Ground-space overlaps and the gap of a 5-state chain with a matrix-product ground state

On an infinite chain with the states |0⟩, |1⟩, |2⟩, |3⟩, |4⟩, Ω has amplitudes ⋯A(s₁)A(s₂)⋯, where
A(0) = [[2,0,0], [0,−1,0], [0,0,−1]]
A(1) = [[0,0,1], [1,0,0], [0,1,0]]
A(2) = [[0,0,1], [−1,0,0], [0,−1,0]]
A(3) = [[0,2,0], [0,0,1], [1,0,0]]
A(4) = [[0,1,0], [0,0,2], [1,0,0]]
In H = Σhᵢ, each h projects 2 adjacent sites on the kernel of their density matrix in Ω. Bound the bulk gap Δ.

All bounds are rounded outwards (lower ones down, upper ones up). Percentages come from the printed bounds.

The entries of A(s₁)A(s₂) give the 2-site states that occur in Ω:
(1,1): 4|00⟩ + |13⟩ + |14⟩ + |23⟩ + |24⟩ + 2|31⟩ − 2|32⟩ + |41⟩ − |42⟩
(1,2): 4|03⟩ + 2|04⟩ + |11⟩ − |12⟩ + |21⟩ − |22⟩ − 2|30⟩ − |40⟩
(1,3): 2|01⟩ + 2|02⟩ − |10⟩ − |20⟩ + 2|33⟩ + 4|34⟩ + |43⟩ + 2|44⟩
(2,1): −|01⟩ + |02⟩ + 2|10⟩ − 2|20⟩ + |33⟩ + |34⟩ + 2|43⟩ + 2|44⟩
(2,2): |00⟩ + 2|13⟩ + |14⟩ − 2|23⟩ − |24⟩ + |31⟩ − |32⟩ + 2|41⟩ − 2|42⟩
(2,3): −|03⟩ − 2|04⟩ + |11⟩ + |12⟩ − |21⟩ − |22⟩ − |30⟩ − 2|40⟩
(3,1): −|03⟩ − |04⟩ + |11⟩ − |12⟩ − |21⟩ + |22⟩ + 2|30⟩ + 2|40⟩
(3,2): −|01⟩ + |02⟩ − |10⟩ + |20⟩ + 2|33⟩ + |34⟩ + 2|43⟩ + |44⟩
(3,3): |00⟩ + |13⟩ + 2|14⟩ − |23⟩ − 2|24⟩ + |31⟩ + |32⟩ + |41⟩ + |42⟩
They span 9 of 25 dimensions. Products of length 2 span all 3×3 matrices and 3 sites have exactly 9 zero-energy states. So on any longer stretch those differ only by their end indices, and Ω is the infinite chain's only one.

Lower bounds. Let εₘ be the least nonzero level of m consecutive terms with open ends. Terms more than 1 apart commute, so their products are ≥ 0, and ‖h‖ ≤ 1. Squaring the block and adding its translates, as Knabe did, then gives Δ ≥ (mεₘ − 1)/(m − 1), which no length below makes positive. A semidefinite program also looks for a γ for which H² − γH splits into positive m-term pieces and positive distant products, so Δ ≥ γ.
m | largest matrix | εₘ ≥ | unknowns in the program | γ | seconds
2 | 42 | 0.0701 | 51 | fails (≈ −0.60) | 0.05
3 | 209 | 0.0687 | 2301 | fails (≈ −0.014) | 6

The transfer map E(X) = ΣA(s)XA(s)ᵀ is [[4,5,2], [2,1,5], [2,2,1]] on X₁₁,X₂₂,X₃₃ and [[−2,4,0], [2,1,3], [3,0,−2]] on X₁₂,X₂₃,X₃₁ (likewise transposed). From (x + 1)²(x − 8)(x³ + 3x² − 8x − 56)² = 0 its top eigenvalue is λ = 8, with left eigenvector L = diag(1, 1, 1) and right R = diag(13, 8, 6). The next in modulus is 3.95e^(±0.81πi), so the correlation length is 1.42.

Inner products of n-site ground states are entries of Eⁿ, here block by block:
E²: [[30,29,35], [20,21,14], [14,14,15]]; [[12,−4,12], [7,9,−3], [−12,12,4]]
E³: [[248,249,240], [150,149,159], [114,114,113]]; [[4,44,−36], [−5,37,33], [60,−36,28]]
They fix δ = ‖G_XY G_YZ − G_XYZ‖, where G projects on the zero-energy states of adjacent stretches X, Y, Z. Following Fannes, Nachtergaele and Werner, cover the chain by blocks XY of m terms, s = |X| = |Z| sites apart. Each is at least εₘ(1 − G), and those projectors add up to an operator with gap at least 1 − 2δ. Averaging over the s placements gives Δ ≥ (s/m)εₘ(1 − 2δ):
2+1+2 sites: δ ≤ 0.803, no bound
2+2+2 sites: δ ≤ 0.468, Δ ≥ (2/3)·0.0687·0.064 ≥ 0.00293
Nachtergaele's martingale method instead sorts an excitation by the leftmost site Z at which it leaves the ground space. If YZ has n sites and m terms, X is infinite and δ√n < 1, then Δ ≥ εₘ(1 − δ√n)²/m:
∞+2+1 sites: δ ≤ 0.471, δ√3 ≤ 0.816, Δ ≥ 0.0701·0.184²/2 ≥ 0.00118
∞+3+1 sites: δ ≤ 0.233, δ√4 ≤ 0.466, Δ ≥ 0.0687·0.534²/3 ≥ 0.00653

One site has density matrix [[66,0,0,0,0], [0,27,−15,0,0], [0,−15,27,0,0], [0,0,0,51,41], [0,0,0,41,45]]/216. A single mode Σₓe^(ikx)(Oₓ − ⟨O⟩)Ω is orthogonal to Ω, so Δ is at most its energy f/S, where f and S are the Fourier sums over all x of ⟨O₀†HOₓ⟩ and of the connected Cₓ = ⟨O₀†Oₓ⟩. The 9 best distinct bounds from the |s⟩⟨t| (all of these have ⟨O⟩ = 0), with k the best multiple of π/2 or π/3 for each O:
O | C₀, C₁, C₂ | f | k | S | Δ ≤
|0⟩⟨1| | 1/8, −5/288, 119/6912 | 0.09274 − 0.003580 cos k | π | 0.2263 | 0.426
|0⟩⟨2| | 1/8, −5/288, −55/6912 | 0.09274 − 0.01892 cos k | 2π/3 | 0.1567 | 0.653
|0⟩⟨3| | 17/72, −7/144, 23/3456 | 0.182 − 0.0212 cos k | π | 0.312 | 0.652
|0⟩⟨4| | 5/24, −1/96, −11/1728 | 0.15427 + 0.0035962 cos k | 2π/3 | 0.24363 | 0.626
|1⟩⟨0| | 11/36, −5/288, 119/6912 | 0.351 + 0.0582 cos k | π | 0.407 | 0.720
|1⟩⟨3| | 17/72, 1/36, 43/3456 | 0.2663 − 0.04467 cos k | 0 | 0.3362 | 0.660
|1⟩⟨4| | 5/24, 41/1728, 43/4608 | 0.248 − 0.0430 cos k | 0 | 0.290 | 0.707
|3⟩⟨1| | 1/8, 1/36, 43/3456 | 0.134 + 0.00217 cos k | 0 | 0.225 | 0.606
|4⟩⟨1| | 1/8, 41/1728, 43/4608 | 0.1309 + 0.01445 cos k | 0 | 0.2067 | 0.704
Optimizing a plane wave of one tensor that replaces the A's on 1, 2, 3 sites (36, 180, 900 parameters, 6 s) gives Δ ≤ 0.0840, 0.0665, 0.0640 at k = 5π/6.

So 0.00653 ≤ Δ ≤ 0.0640, a width of 90% of the upper bound. Overlapping blocks reach 4.6% of the upper bound, and the martingale method 10%.